Local energies of the spin-(½, 1) XX chain with single-ion anisotropy

Each cell n ∈ ℤ has spins aₙ and bₙ of lengths ½ and 1 (ħ = 1), and

H = Σₙ [aˣₙbˣₙ + aʸₙbʸₙ + bˣₙaˣₙ₊₁ + bʸₙaʸₙ₊₁ + (bᶻₙ)²].

Bound the ground-state energy per cell, e, by Barta's inequality with Jastrow functions.

Bounds are rounded outwards (lower ones down, upper ones and ⟨H⟩ up). Gaps come from the printed bounds.

Turning every aₙ by π about z leaves no positive off-diagonal element. The ground state is then nonnegative, so for any ψ > 0, e is an average of the local energy Hψ/ψ per cell over configurations, and at least its minimum. For spins of length s and z component m, put ψ = φ Π √binomial(2s, s + m). A step from m to m ± 1 then contributes s ∓ m in place of a square root. A pattern lists the sites in the order a₁, b₁, a₂, … and repeats. In patterns, +, 0 and − are m = 1, 0 and −1.

For φ = 1 the local energy is 1 on ↑+, −1 on ↑0, 0 on ↑+↑0 and −0.5 on ↑+↓0, and a search of all patterns finds nothing lower than −1.

For φ = Πₙ u^(2 (aᶻₙbᶻₙ + bᶻₙaᶻₙ₊₁)) v^((bᶻₙ)²), lowering aᶻₙ and raising bᶻₙ multiplies φ by u^(−2bᶻₙ₋₁ − 2bᶻₙ + 2aᶻₙ₊₁ − 1) v^(2bᶻₙ + 1); lowering bᶻₙ and raising aᶻₙ₊₁, by u^(−2aᶻₙ + 2bᶻₙ + 2bᶻₙ₊₁ − 1) v^(−2bᶻₙ + 1) (with the values before the move).

pattern | local energy | at u = 13/15, v = 9/13
↑+ | 1 | 1.0000
↑0 | −v | −0.6923
↑− | 1 − 2u⁴v⁻¹ | −0.6298
↑+↑0 | 0.5 − 0.5u⁻²v | 0.0391
↑+↓− | 1 − u⁻²v⁻¹ | −0.9231
↑0↓0 | −u⁻²v | −0.9217
↑0↓+↓0↑− | 0.5 − 0.5v − u²v⁻¹ | −0.9311

Each piece of the local energy depends on at most four consecutive spins, so a configuration is a path through overlapping words, and the lowest is a cycle. The table shows a few, including the lowest from a search of them all, the pattern ↑0↓+↓0↑−, so e ≥ −0.9311.

For φ = Πₙ u^(2 (aᶻₙbᶻₙ + bᶻₙaᶻₙ₊₁)) v^(2 aᶻₙaᶻₙ₊₁) w^((bᶻₙ)²) t^(bᶻₙbᶻₙ₊₁), lowering aᶻₙ and raising bᶻₙ multiplies φ by u^(−2bᶻₙ₋₁ − 2bᶻₙ + 2aᶻₙ₊₁ − 1) v^(−2aᶻₙ₋₁ − 2aᶻₙ₊₁) w^(2bᶻₙ + 1) t^(bᶻₙ₋₁ + bᶻₙ₊₁); lowering bᶻₙ and raising aᶻₙ₊₁, by u^(−2aᶻₙ + 2bᶻₙ + 2bᶻₙ₊₁ − 1) v^(2aᶻₙ + 2aᶻₙ₊₂) w^(−2bᶻₙ + 1) t^(−bᶻₙ₋₁ − bᶻₙ₊₁).

pattern | local energy | at u = 13/15, v = 17/18, w = 3/4, t = 25/23
↑+ | 1 | 1.0000
↑0 | −v⁻²w | −0.8408
↑− | 1 − 2u⁴v⁻²w⁻¹t⁻² | −0.4276
↑+↑0 | 0.5 − 0.5u⁻²v⁻²wt² | −0.1613
↑+↓− | 1 − u⁻²v²w⁻¹t² | −0.8707
↑0↑− | 0.5 − u²v⁻²w⁻¹ − 0.5u²v⁻²wt⁻² | −0.8900
↑0↓0 | −u⁻²v²w | −0.8907
↑0↓+↓0 | 1/3 − (1/3)(u⁻²v²wt + wt⁻¹) − (2/3)u²w⁻¹ | −0.8870

With words of six spins, the search finds no cycle below the pattern ↑0↓0, so e ≥ −0.8907.

A matrix-product state of bond dimension 32 gives e ≤ −0.799. Each row below optimizes one factor for every product of z components of its type and of even degree. Distances count places in the order above. The factors printed above were simplified, so a row of the same type can do better. A gap is the distance to −0.799 as a fraction of that bound's depth below the infinite-temperature energy of 2/3.

products | factors | e ≥ | gap | some lowest patterns | ⟨H⟩ in ψ | time
one site | 1 | −1 | 14% | ↓+, ↓0 | −0.49999 | 0.01 s
pairs, distance ≤ 1 | 3 | −0.927 | 8.7% | ↑+↓−, ↑0↓0, ↑−↓+ | −0.706 | 0.01 s
pairs, distance ≤ 2 | 5 | −0.890 | 6.2% | ↑+↓−, ↑0↑−, ↑0↓0 | −0.685 | 0.01 s
pairs, distance ≤ 3 | 7 | −0.845 | 3.1% | ↑0↓0, ↑+↓−↓+, ↑0↑0↓0↓0 | −0.764 | 0.02 s
pairs, distance ≤ 4 | 9 | −0.832 | 2.3% | ↑0↓0, ↑+↑−↓−, ↑+↓−↓+ | −0.775 | 0.2 s
degree ≤ 4, distance ≤ 2 | 9 | −0.890 | 6.2% | ↑+↓−, ↑0↓0, ↑−↓+ | −0.656 | 0.08 s
degree ≤ 4, distance ≤ 3 | 19 | −0.844 | 3.1% | ↑0↓0, ↑0↑0↓0↓0, ↑+↑−↓0↑+↓−↓0 | −0.768 | 0.4 s

So local energies and that state give −0.832 ≤ e ≤ −0.799. The lower bound comes from the optimized factors of the row “pairs, distance ≤ 4”, by a separate certificate that is not printed. For comparison, locally translation-invariant density matrices on seven spins give e ≥ −0.821 (2 s), a gap of 0.022, which is 1.5 times narrower than the 0.033 of local energies. Altogether, with those density matrices, −0.821 ≤ e ≤ −0.799.